Barta's bound for the XY model on a polyhedron of 4 triangles, 8 quadrilaterals and 2 hexagons

For 16 spins 1/2, H = Σ (−SᵢˣSⱼˣ − SᵢʸSⱼʸ) over 28 bonds: the path 1–2–…–16, 1–4, 1–5, 2–6, 3–6, 3–8, 4–16, 5–15, 7–10, 9–11, 9–13, 10–14, 12–14, 13–16. Bound the lowest energy E with total Sᶻ = 0, and the step from E to the lowest energy with Sᶻ = 1.

Bounds are rounded outwards (lower ones down, upper ones up) unless marked “about”, and the stars' minima are rounded down. Errors and the step's range come from the printed bounds.

Every exchange element is −1/2, though the graph has odd loops, so E ≥ min Hψ/ψ for any ψ > 0 on the 12,870 configurations with 8 spins down. If a counts antiparallel bonds, ψ = 1 has Hψ/ψ = −0.5a. As a is at most 24 and averages 28×2×8×8/(16×15) = 224/15, −12 ≤ E ≤ −7.466.

Take ψ = tᵃ with t = 1.11. Exchanging an antiparallel bond's spins adds −½t^(the change in a) to the diagonal energy. The worst configuration at each a:
a | configurations | down spins of the worst | Hψ/ψ
24 | 8 | {1,4,6,8,10,11,13,15} | −½(2 + 2t⁻² + 8t⁻³ + 6t⁻⁴ + 4t⁻⁵ + 2t⁻⁶) ≥ −8.435
22 | 22 | {2,4,5,7,8,11,13,14} | −½(8t⁻¹ + 4t⁻² + 8t⁻³ + 2t⁻⁴) ≥ −8.811
21 | 96 | {2,3,4,5,7,11,13,14} | −½(2t + 1 + 5t⁻¹ + 4t⁻² + 6t⁻³ + 2t⁻⁴ + t⁻⁵) ≥ −8.635
20 | 296 | {2,4,5,8,9,10,12,15} | −½(2t² + 2 + 8t⁻¹ + 2t⁻² + 4t⁻³ + 2t⁻⁴) ≥ −8.769
19 | 576 | {1,2,4,7,9,10,12,15} | −½(4t + 4 + 4t⁻¹ + 2t⁻² + 4t⁻³ + t⁻⁴) ≥ −8.626
18 | 876 | {2,4,5,7,9,10,13,14} | −½(t³ + 6t + 2 + 4t⁻¹ + t⁻² + 3t⁻³ + t⁻⁴) ≥ −8.648
17 | 1376 | {3,4,5,6,9,10,12,13} | −½(t³ + 9t + 1 + 3t⁻¹ + 2t⁻² + t⁻³) ≥ −8.708
16 | 1958 | {3,4,5,6,9,10,13,14} | −½(16t) ≥ −8.880
15 | 2160 | {1,4,5,6,7,9,12,13} | −½(t⁵ + 4t² + 5t + 3 + 2t⁻¹) ≥ −8.483
14 | 1984 | {1,4,5,7,8,12,13,14} | −½(2t⁴ + 4t² + 8t) ≥ −8.423
13 | 1536 | {1,2,5,8,9,10,11,15} | −½(t⁶ + t⁴ + t³ + 4t² + 5t + 1) ≥ −8.118
12 | 1012 | {1,2,5,6,9,11,12,13} | −½(8t³ + 4t²) ≥ −7.935
11 | 512 | {1,4,5,6,7,9,10,11} | −½(t⁶ + t⁵ + 2t⁴ + t³ + 4t² + 2t) ≥ −7.554
10 | 244 | {1,4,5,7…11} | −½(2t⁶ + 2t⁴ + 4t³ + 2t²) ≥ −7.356
9 | 128 | {1,2,3,7…11} | −½(2t⁶ + t⁴ + t³ + t² + 3t + 1) ≥ −6.095
8 | 56 | {1…6,11,12} | −½(4t⁵ + 4t³) ≥ −6.106
7 | 16 | {1…6,8,9} | −½(2t⁵ + t³ + 3t² + t) ≥ −4.773
6 | 10 | {2,3,6…11} | −½(4t⁶ + 2t⁴) ≥ −5.259
4 | 4 | {1…8} | −½(4t⁵) ≥ −3.371
So E ≥ −8.880. Raising t worsens the row a = 16, and lowering it a = 22. Numerically, those values of a hold 17% and 1.1% of the true state's weight.

For comparison, a star of d bonds with Sᶻ = m has its lowest level at −Δ/4 − ½√((d+1)²/4 + (Δ² − 1)m²) if |m| ≤ (d − 1)/2, where Δ = 0 is the zz coupling. Its polarized states, at Δd/4, lie higher. H is half the sum of the stars of 3 and 4 bonds around every site, with the minima −4/4 and −½√(2.5² − 1×0.5²), so E ≥ ½(−8×1 − 8×1.225) = −8.9.

The eigenvector certifies −8.04705 ≤ E ≤ −8.04704. Barta's and Rayleigh's bounds, each optimized, with parameters counted after symmetry and errors relative to that upper end:
  tᵃ (1 parameter): −8.858 (10%) and −7.937 (1.4%)
  a factor per bond (6 parameters): −8.642 (7.4%) and −7.951 (1.2%)
  + pairs at distance 2 (12 parameters, 0.2 s): −8.400 (4.4%) and −8.034 (0.16%)
  + all pairs (20 parameters, 0.2 s): −8.231 (2.3%) and −8.0430 (0.050%)
Rayleigh's best t is about 1.162, and at its unrounded value Barta's bound is about −9.3.

With 7 spins down, such functions give [−8.089, −7.9084]. So by them alone the step lies between −8.089 + 8.043 = −0.046 and −7.9084 + 8.231 = 0.3226, which doesn't even show its sign. That sector's eigenvector certifies [−7.91186, −7.91185], and the two eigenvectors narrow the difference to [0.13518, 0.1352].